A particle in a floor plan of twelve rectangles

· · A · · ·
· B C D · ·
· · E F · ·
G H I J K L

The columns are 2, 2, 4, 3, 2 and 1 wide, and the rows, from the top, 4, 2, 2 and 2 high. Bound the lowest eigenvalue λ of the continuum −∇² in the lettered region, with ψ = 0 on its walls. How is the kinetic energy shared between the directions?

Bounds, including the ranges in percent, are rounded outwards (lower ones down, upper ones up). Gaps and those ranges come from the printed bounds.

Enlarging the region lowers λ, so the enclosing 14×10 box gives λ ≥ π²(1/196 + 1/100) ≥ 0.1490. Rounding it into a disc of the same area 76 also lowers it (Faber–Krahn), so λ ≥ 2.4048²π/76 ≥ 0.2390. Along a wall-to-wall chord of length ℓ, the kinetic energy is at least π²/ℓ² per unit probability. Summed over the axis-parallel chords through a point, 1/ℓ² is 1/196 + 1/100 = 37/2450 in I; 1/100 + 1/81 = 181/8100 in C; 1/100 + 1/49 = 149/4900 in E; 1/196 + 1/36 = 29/882 in J; 1/81 + 1/36 = 13/324 in D; 1/49 + 1/36 = 85/1764 in F; and no less in A, B, G, H, K and L. So λ ≥ 37π²/2450 ≥ 0.1490.

The inscribed 7×6 rectangle CDEFIJ gives λ ≤ 85π²/1764 ≤ 0.4756. A better trial state mixes the normalized ground states of two rectangles, each extended by zero: u₁ on CDEFIJ (7×6, level 0.4756) and u₂ on ACEI (4×10, level 0.7156). Where they overlap, (∫uᵢuⱼ, ∫∇uᵢ·∇uⱼ) is (0.510, 0.154) for u₁u₂. These are rounded to the safe side, and ψ = 10u₁ + 3u₂ has ∫ψ² ≥ 139.6 and ∫|∇ψ|² ≤ 63.2404, so λ ≤ 0.4531.

Hersch's method gives each shared edge its own number p, and adds p∫ψ² over that edge to the energy on one side and −p∫ψ² on the other, which changes nothing in total. Each rectangle then separates into intervals with these Robin coefficients at their ends (∞ at walls), and λ is at least the lowest rectangle's level. The table gives each interval's two coefficients and its ground state, with rounded constants and coordinates measured within the rectangle, and adds up the exact levels, each rounded down.

rectangle | x ends: ground state | y ends: ground state | level ≥
A | (∞, ∞): sin(πx/4) | (−0.5, ∞): sinh(0.479(4−y)) | 0.616 − 0.230 = 0.386
B | (∞, −1.45): sinh(1.44x) | (∞, ∞): sin(πy/2) | −2.077 + 2.467 = 0.390
C | (1.45, 0.35): sin(0.473x + 0.32) | (−0.04, 0.5): cos(0.399y + 0.10) | 0.223 + 0.159 = 0.382
D | (−0.35, ∞): sinh(0.130(3−x)) | (−0.19, ∞): sin(0.641(2−y)) | −0.017 + 0.411 = 0.394
E | (∞, 0.16): sin(0.474x) | (0.33, 0.04): cos(0.397y − 0.69) | 0.224 + 0.157 = 0.381
F | (−0.16, ∞): sin(0.395(3−x)) | (0.31, 0.19): cos(0.477y − 0.58) | 0.156 + 0.227 = 0.383
G | (∞, −1.45): sinh(1.44x) | (∞, ∞): sin(πy/2) | −2.077 + 2.467 = 0.390
H | (1.45, −1.44): sinh(1.44x + 2.8) | (∞, ∞): sin(πy/2) | −2.074 + 2.467 = 0.393
I | (1.44, 0.1): sin(0.389x + 0.26) | (∞, −0.33): sin(0.488y) | 0.151 + 0.238 = 0.389
J | (−0.1, 1.44): sin(0.351(3−x) + 0.24) | (∞, −0.31): sin(0.514y) | 0.123 + 0.264 = 0.387
K | (−1.44, 1.61): sinh(1.44(2−x) + 1.4) | (∞, ∞): sin(πy/2) | −2.073 + 2.467 = 0.394
L | (−1.61, ∞): sinh(1.44(1−x)) | (∞, ∞): sin(πy/2) | −2.069 + 2.467 = 0.398

Hence λ ≥ 0.381, set by E. Subdividing tightens this. Each row below uses the optimal p on its grid for the lower bound, and Rayleigh–Ritz with piecewise biquadratic functions for the upper one. Graded parts grow as 1:3:5:… from both ends.

parts per side | numbers p | functions | lower | upper | gap/upper | time
1 | 13 | 27 | 0.384 | 0.418 | 8.1% | 8 ms
2 equal | 74 | 149 | 0.392 | 0.413 | 5.1% | 20 ms
4 equal | 340 | 681 | 0.4007 | 0.4106 | 2.4% | 40 ms
8 equal | 1448 | 2897 | 0.4053 | 0.4099 | 1.1% | 0.2 s
8 graded | 1448 | 2897 | 0.4073 | 0.4094 | 0.51% | 0.3 s
16 graded | 5968 | 11937 | 0.40870 | 0.40931 | 0.15% | 0.8 s

The certificate's 0.381 closes 83% of the gap between Faber–Krahn's 0.2390 and the upper bound 0.40931.

Let T be the ground state's kinetic energy along the x axis. Multiplying that term by t is the same as dividing lengths along the axis by √t, and the new level is at most 0.40931 + (t − 1)T.

t | lower | upper | hence
0.25 | 0.21192 | 0.21245 | T ≤ 0.264
0.64 | 0.32629 | 0.32718 | T ≤ 0.231
0.81 | 0.36649 | 0.36744 | T ≤ 0.226
1.21 | 0.4521 | 0.4533 | T ≥ 0.203
1.44 | 0.4982 | 0.4995 | T ≥ 0.202
4 | 0.9600 | 0.9624 | T ≥ 0.183

With 0.40870 ≤ λ ≤ 0.40931, T is 49% to 56% of λ along x (the best trial state has 52.3%).